Is there a gap in a qubit chain with the moves 001 ↔ 100 and 101 ↔ 110?

Each site of an infinite chain has the states |0⟩, |1⟩, and H = Σhᵢ, where hᵢ acts on 3 consecutive sites as P₁ + P₂ + P₃, with orthogonal projectors on
P₁: |001⟩ − 2|100⟩
P₂: 2|101⟩ − |110⟩
P₃: the span of |011⟩, |111⟩
Bound Δ, the infimum of the positive spectrum over all finite defects and domain walls between zero-energy states.

All bounds are rounded outwards (lower ones down, upper ones up). The percentage width comes from the printed bounds, as does the percentage after “at least”, which is rounded down.

The moves conserve the count N(1). Up to period 3, the repeating pattern on which no term acts is 0.

Upper bounds. H maps a finite defect in such patterns only to other shapes and positions of it, and any positive level among these is at least Δ (z is the Bloch phase per step, tried at ±1). A search of hundreds of defects for low levels gave this example:
- …000 1 000… only hops, in steps of 2. On it 5H = 5 − 2z − 2z⁻¹. At z = 1 this is 1/5.

On 4 sites, h₁+h₂ splits the strings on which it acts into connected classes:
0001 0100 (and 1 more with this spectrum): [[1,−2], [−2,4]]/5, eigenvalues 0, 1
0011 1001 1010 1100: [[6,−2,0,0], [−2,5,0,−2], [0,0,4,−2], [0,−2,−2,5]]/5, characteristic polynomial 125x⁴ − 500x³ + 685x² − 370x + 64, eigenvalues 0.330, 0.733, 1.27, 1.67
0101 0110: [[4,−2], [−2,6]]/5, characteristic polynomial 5x² − 10x + 4, eigenvalues (5 − √5)/5, (5 + √5)/5
0111 (and 1 more with this spectrum): 2
1011 1101 1110: [[9,−2,0], [−2,5,−2], [0,−2,6]]/5, eigenvalues 3/5, 7/5, 2

On 5 sites, h₁+h₂+h₃ has these lowest classes:
00001 00100 10000: [[1,−2,0], [−2,5,−2], [0,−2,4]]/5, eigenvalues 0, 3/5, 7/5
00010 01000: [[1,−2], [−2,4]]/5, eigenvalues 0, 1
00011 01001 01010 01100: [[6,−2,0,0], [−2,5,0,−2], [0,0,4,−2], [0,−2,−2,10]]/5, characteristic polynomial (5x² − 10x + 4)(25x² − 75x + 42), eigenvalues (5 − √5)/5, (15 − √57)/10, (5 + √5)/5, (15 + √57)/10
00101 00110 10001 10010 10100 11000: [[5,−2,−2,0,0,0], [−2,7,0,−2,0,0], [−2,0,5,0,−2,0], [0,−2,0,5,0,−2], [0,0,−2,0,8,−2], [0,0,0,−2,−2,5]]/5, characteristic polynomial (5x − 3)(5x − 7)(125x⁴ − 625x³ + 1055x² − 675x + 128), eigenvalues 0.325, 3/5, 0.880, 7/5, …
00111 10011 10101 10110 11001 11010 11100: [[11,−2,0,0,0,0,0], [−2,10,0,0,−2,0,0], [0,0,8,−2,−2,0,0], [0,0,−2,10,0,−2,0], [0,−2,−2,0,6,0,−2], [0,0,0,−2,0,5,−2], [0,0,0,0,−2,−2,10]]/5, eigenvalues 0.602, 0.891, 1.48, 1.78, …
01011 01101 01110: [[9,−2,0], [−2,10,−2], [0,−2,11]]/5, eigenvalues 7/5, 2, 13/5
10111 11011 11101 11110: [[14,−2,0,0], [−2,10,−2,0], [0,−2,10,−2], [0,0,−2,11]]/5, characteristic polynomial (x − 2)(x − 3)(25x² − 100x + 92), eigenvalues (10 − 2√2)/5, 2, (10 + 2√2)/5, 3

A short certificate, checked exactly, is M = 0.2{h₁,h₂} + 0.45{h₂,h₃} + 0.35{h₃,h₄} + 0.58{h₁,h₃} + 0.42{h₂,h₄} + {h₁,h₄} + ΣᵢΣ_P aᵢ(P) Pᵢ ≥ 0, where h = ΣP:
projector | a₁, a₂, a₃, a₄ | 1 − Σa
P₁ | 0.24, 0.22, 0.24, 0.13 | 0.17
P₂ | 0, 0, 0.4, 0.43 | 0.17
P₃ | −0.19, 0.4, 0.36, 0.26 | 0.17
The anticommutators have total weight 1 at each distance up to 3, as in H², and farther terms commute and have products ≥ 0. So the translates of M add up to at most H² − 0.17H, and Δ ≥ 0.17.

Lower bounds. Let εₘ be the least nonzero level of m consecutive terms with open ends. Terms more than 2 apart commute, so their products are ≥ 0, and ‖h‖ ≤ 1. Squaring the block and adding its translates, as Knabe did, then gives Δ ≥ (mεₘ − 2²)/(m − 2), which no length below makes positive. More flexibly, a semidefinite program makes Σᵢⱼhᵢhⱼ/(m − |i − j|) − γΣhᵢ/m + Y⊗1 − 1⊗Y ≥ 0 on the block, where Y acts on the excited states of m − 1 terms, within each class of strings that they connect. Over all translates Y cancels and only distant products are missing, so H² ≥ γH and Δ ≥ γ.
m | largest matrix | εₘ ≥ | in the class of | unknowns in Y | γ | seconds
3 | 7 | 0.3249 | 00101 | 23 | 0.199999 | 0.05
4 | 13 | 0.3634 | 000011 | – | not run | 0.01
5 | 24 | 0.3150 | 0000101 | – | not run | 0.01
6 | 46 | 0.3222 | 00000101 | – | not run | 0.02
7 | 86 | 0.2849 | 000000101 | – | not run | 0.04
8 | 166 | 0.2858 | 0000000101 | – | not run | 0.08
9 | 314 | 0.2638 | 00000000101 | – | not run | 0.3

What mattered at m = 3. Each version of that inequality is limited by a worst block state (uncertified), whose products at distance 0, 1, … add up to about the best γ, in units of its energy. With Y = 0 it has 39, 11, 50% of its energy on successive terms, whereas Y forces equal shares.
version | % of its energy in the leading parts of h | products by distance | γ
Y = 0 | P₂: 58, P₁: 32, P₃: 10 | 1.000, −0.286, −0.994 | none
full | P₁: 100 | 1.000, ≈0, −0.800 | 0.199999

So 0.199999 ≤ Δ ≤ 1/5, a width of under 0.001% of the upper bound. The level ε₉ exceeds Δ by at least 31%.